The critical coupling of an exponential well

(a) A particle in three dimensions has H = p² − λv, with ħ = 1, v = q − 2q³/3 and q = e^(−r). Enclose the coupling λ₁ above which it has a negative level.
(b) As in (a), with v = q − q³/2.
(c) As in (a), with v = q − q³/3.

Bounds are rounded outwards (lower ones down, upper ones up), and β is rounded up. Gaps and percentages come from the rounded numbers as printed.

(a) The lowest state is an s wave. Let f = rψ, which vanishes at r = 0 and is bounded at zero energy. Let G invert f ↦ −f″; here Gqⁿ = (1 − qⁿ)/n². Then 1/λ₁ is the top eigenvalue of the positive Birman–Schwinger operator K = Gv. The trace of K is ∫rv dr = 25/27, so λ₁ ≥ 27/25 = 1.08.

For f > 0 and g = Kf, −g″ = vf, so Barta's inequality and the Rayleigh quotient of g give inf f/g ≤ λ₁ ≤ ∫vfg/∫vg². Integrals use ∫qⁿ dr = 1/n.

With f = 1 − q, vf = q − q² − 2q³/3 + 2q⁴/3 and g = (1/216)h, where h = 155 − 216q + 54q² + 16q³ − 9q⁴.
  (155 − 61q − 7q² + 9q³)(f/g − 216/155) = 13176q/155 + 1512q²/155 − 1944q³/155 = q(1 − q)(432/155 + 1944q/155) + 12744q/155 ≥ 0
  ∫vfh = 155 − 371/2 + 500/9 + 157/3 − 41 + 103/18 + 50/21 − 3/4 = 11023/252
  ∫vh² = 24025 − 33480 + 142138/9 + 6568 − 9810 + 26792/9 + 544 − 504 + 1675/27 + 96/5 − 54/11 = 9191152/1485
So λ₁ ≥ 216/155 > 1.3935 and λ₁ ≤ 216·(11023/252)/(9191152/1485) < 1.5266.

By the trace, K's other eigenvalues are at most 25/27 − 32169032/49107465 ≤ 0.28 = β. This f has ∫vf² = 1 − 1 + 1/9 + 1/3 − 2/15 = 14/45, and Temple's inequality for K gives λ₁ ≥ (∫vfg − β∫vf²)/(∫vg² − β∫vfg) = (11023/54432 − 0.28·(14/45))/(574447/4330260 − 0.28·(11023/54432)) > 1.5192.

So 1.5192 ≤ λ₁ ≤ 1.5266, a gap of 0.49% of λ₁ itself. Numerically (uncertified) λ₁ ≈ 1.52461. On the same scale the lower bounds 1.0800, 1.3935 and 1.5192 miss it by 29%, 8.6% and 0.35%, and the upper by 0.13%.

(b) The trace of K is ∫rv dr = 17/18, so λ₁ ≥ 18/17 > 1.0588.

With f = 1 − q, vf = q − q² − q³/2 + q⁴/2 and g = (1/288)h, where h = 209 − 288q + 72q² + 16q³ − 9q⁴.
  (209 − 79q − 7q² + 9q³)(f/g − 11/8) = 5/8 + 869q/8 + 77q²/8 − 99q³/8 = q(1 − q)(11/4 + 99q/8) + 847q/8 + 5/8 ≥ 0
  ∫vfh = 209 − 497/2 + 511/6 + 385/8 − 41 + 37/6 + 25/14 − 9/16 = 20221/336
  ∫vh² = 43681 − 60192 + 182399/6 + 6352 − 64314/5 + 12440/3 + 2857/7 − 504 + 601/9 + 72/5 − 81/22 = 39869464/3465
So λ₁ ≥ 11/8 = 1.375 and λ₁ ≤ 288·(20221/336)/(39869464/3465) < 1.5064.

By the trace, K's other eigenvalues are at most 17/18 − 19934732/30028185 ≤ 0.29 = β. This f has ∫vf² = 1 − 1 + 1/6 + 1/4 − 1/10 = 19/60, and Temple's inequality for K gives λ₁ ≥ (∫vfg − β∫vf²)/(∫vg² − β∫vfg) = (20221/96768 − 0.29·(19/60))/(4983683/35925120 − 0.29·(20221/96768)) > 1.4992.

So 1.4992 ≤ λ₁ ≤ 1.5064, a gap of 0.48% of λ₁ itself. Numerically (uncertified) λ₁ ≈ 1.50447. On the same scale the lower bounds 1.0588, 1.3750 and 1.4992 miss it by 30%, 8.6% and 0.35%, and the upper by 0.13%.

(c) The trace of K is ∫rv dr = 26/27, so λ₁ ≥ 27/26 > 1.0384.

With f = 1 − q, vf = q − q² − q³/3 + q⁴/3 and g = (1/432)h, where h = 317 − 432q + 108q² + 16q³ − 9q⁴.
  (317 − 115q − 7q² + 9q³)(f/g − 34/25) = 22/25 + 782q/5 + 238q²/25 − 306q³/25 = q(1 − q)(68/25 + 306q/25) + 3842q/25 + 22/25 ≥ 0
  ∫vfh = 317 − 749/2 + 1303/9 + 473/12 − 41 + 119/18 + 25/21 − 3/8 = 46933/504
  ∫vh² = 100489 − 136944 + 664799/9 + 2032 − 92898/5 + 58432/9 + 934/7 − 504 + 1931/27 + 48/5 − 27/11 = 56267080/2079
So λ₁ ≥ 34/25 = 1.36 and λ₁ ≤ 432·(46933/504)/(56267080/2079) < 1.4864.

By the trace, K's other eigenvalues are at most 26/27 − 28133540/41817303 ≤ 0.3 = β. This f has ∫vf² = 1 − 1 + 2/9 + 1/6 − 1/15 = 29/90, and Temple's inequality for K gives λ₁ ≥ (∫vfg − β∫vf²)/(∫vg² − β∫vfg) = (46933/217728 − 0.3·(29/90))/(7033385/48498912 − 0.3·(46933/217728)) > 1.4795.

So 1.4795 ≤ λ₁ ≤ 1.4864, a gap of 0.46% of λ₁ itself. Numerically (uncertified) λ₁ ≈ 1.48462. On the same scale the lower bounds 1.0384, 1.3600 and 1.4795 miss it by 30%, 8.4% and 0.34%, and the upper by 0.12%.